Sturmian bounds for Be₂H₄¹¹⁺ as a piece of the diamond lattice

Nuclei 1–6, of charges 1, 1, 4, 4, 1, 1, are fixed at (0,1,3), (1,0,2), (2,1,1), (3,2,2), (3,4,0) and (4,3,1), in units of 0.6/√3. An electron in ℝ³, at distances r₁, …, r₆ from them, has H = −½Δ − 1/r₁ − 1/r₂ − 4/r₃ − 4/r₄ − 1/r₅ − 1/r₆ in atomic units. We enclose its ground energy E.

Bounds are rounded outwards (lower ones down, upper ones up), and the ratios Mv/v up for E's lower bound and down for its upper one. Gaps and percentages of −E come from the printed bounds.

The point group C₂ makes the sites within {1,5}, {2,6} and {3,4} equivalent. The table gives the distances Rᵢⱼ, the potential of the other charges Zⱼ, and ⟨H⟩ (rounded up) in each nucleus's own 1s orbital. Distances, overlaps and matrices are shown rounded, but used unrounded.
site | to 1 | to 2 | to 3 | to 4 | to 5 | to 6 | Σ Zⱼ/Rᵢⱼ | 1s energy
1 | 0 | 0.6 | 0.980 | 1.15 | 1.8 | 1.70 | 10.4 | −8.08
2 | 0.6 | 0 | 0.6 | 0.980 | 1.70 | 1.51 | 13.7 | −8.87
3 | 0.980 | 0.6 | 0 | 0.6 | 1.15 | 0.980 | 11.2 | −19.0
Site 3 gives E ≤ −19.0, and merging all 12 units of charge gives E ≥ −72.

In the inner product of −½Δ + k²/2, k/rᵢ = Σₙ Pᵢₙ/n, where Pᵢₙ projects on the n² Sturmians of shell n about site i (hydrogen orbitals, all with exponent k). So H ≥ −k²/2 exactly when K = Σ ZᵢPᵢₙ/n is at most k (Birman–Schwinger). Past shell N, replacing 1/n by 1/(N+1) raises K and gives a lower bound on E, while replacing it by 0 gives an upper bound. As Σₙ Pᵢₙ = 1, either leaves a finite matrix.

For N = 1, K ≤ 6 + ½Σ ZᵢPᵢ₁, and that sum's nonzero eigenvalues are those of Mᵢⱼ = S(Rᵢⱼ)Zⱼ, with the overlap S(R) = (1+kR)e^(−kR). For a positive v, the top one lies between the least and greatest (Mv)ᵢ/vᵢ (Collatz–Wielandt). At k = 8.2, S(0.6) = 0.043, S(0.980) = 0.0029, S(1.15) = 0.00084 and the rest are under 0.0005. Here are M, with its columns summed over equivalent sites, and a v:
M | 1,5 | 2,6 | 3,4 | v | Mv/v
1 | 1.000 | 0.043 | 0.015 | 1 | 1.059
2 | 0.043 | 1.000 | 0.185 | 1 | 1.228
3 | 0.004 | 0.046 | 4.173 | 1 | 4.223
So K ≤ 6 + 4.223/2 ≤ 8.2, and E ≥ −33.62.
For the upper bound, K ≥ Σ ZᵢPᵢ₁. At k = 4.8, S(0.6) = 0.218, S(0.980) = 0.052, S(1.15) = 0.026, S(1.51) = 0.0059, S(1.70) = 0.0027 and S(1.8) = 0.0017. With v = 1 on {3,4} alone the least ratio is 4.871. So K reaches 4.871 ≥ 4.8, and E ≤ −11.52.

More shells, with k tuned, give these bounds in interval arithmetic. Only functions invariant under C₂ are needed, as the ground state is positive.
N | functions | tail 12/(N+1) | lower | upper | gap/(−E) | time
1 | 3 | 6 | −32.8 | −12.0 | 100% | 30 ms
2 | 15 | 4 | −24.4 | −15.5 | 43% | 30 ms
3 | 42 | 3 | −22.1 | −18.1 | 19% | 40 ms
4 | 90 | 12/5 | −21.4 | −19.5 | 9.1% | 40 ms
6 | 273 | 12/7 | −21.00 | −20.49 | 2.5% | 0.1 s
8 | 612 | 4/3 | −20.91 | −20.67 | 1.2% | 0.6 s
12 | 1950 | 12/13 | −20.848 | −20.766 | 0.39% | 7.9 s
From N = 8 to 12 the gap falls like N^−2.6. The upper bound passes site 3's −19.0 by N = 4. An uncertified Ritz calculation in 330 Gaussians gives −20.817.

A cut only misprices the weight beyond it. Here, uncertified, are the N = 12 trial state's weights ⟨Pᵢₙ⟩ in percent, the Gaussians' ⟨1/rᵢ⟩ = −∂E/∂Zᵢ, and the same derivative of the N = 2 lower bound.
site | n=1 | 2 | 3 | 4 | 5 | 6 | 7 | n>7 | ⟨1/rᵢ⟩ | at N=2
1 | 0.1 | 1.8 | 10.8 | 28.2 | 29.6 | 11.8 | 5.3 | 12.4 | 0.968 | 1.99
2 | 1.8 | 12.7 | 31.6 | 28.7 | 11.1 | 4.4 | 2.4 | 7.3 | 1.35 | 2.08
3 | 47.6 | 25.7 | 15.8 | 5.3 | 1.9 | 1.0 | 0.7 | 2.0 | 3.09 | 4.18
So ⟨−½Δ⟩ ≈ −20.82 + 2×0.968 + 2×1.35 + 8×3.09 ≈ 8.5. Cutting only some sites from 8 shells to 2 drops the lower bound from −20.91 to −22.13 for {1,5} (5.9% of −E), −21.69 for {3,4} (3.8%) and −21.60 for {2,6} (3.3%).

Taking one nucleus away, with the others fixed, releases its repulsion less the rise in E:
removed | N | new E | repulsion lost | net energy released
1 | 8 | [−19.93, −19.73] | [10.375, 10.376] | [9.25, 9.54]
2 | 8 | [−19.59, −19.37] | [13.667, 13.668] | [12.18, 12.50]
3 | 8 | [−12.67, −12.46] | [44.979, 44.980] | [36.59, 36.89]
Losing nucleus 3 provably releases most among these.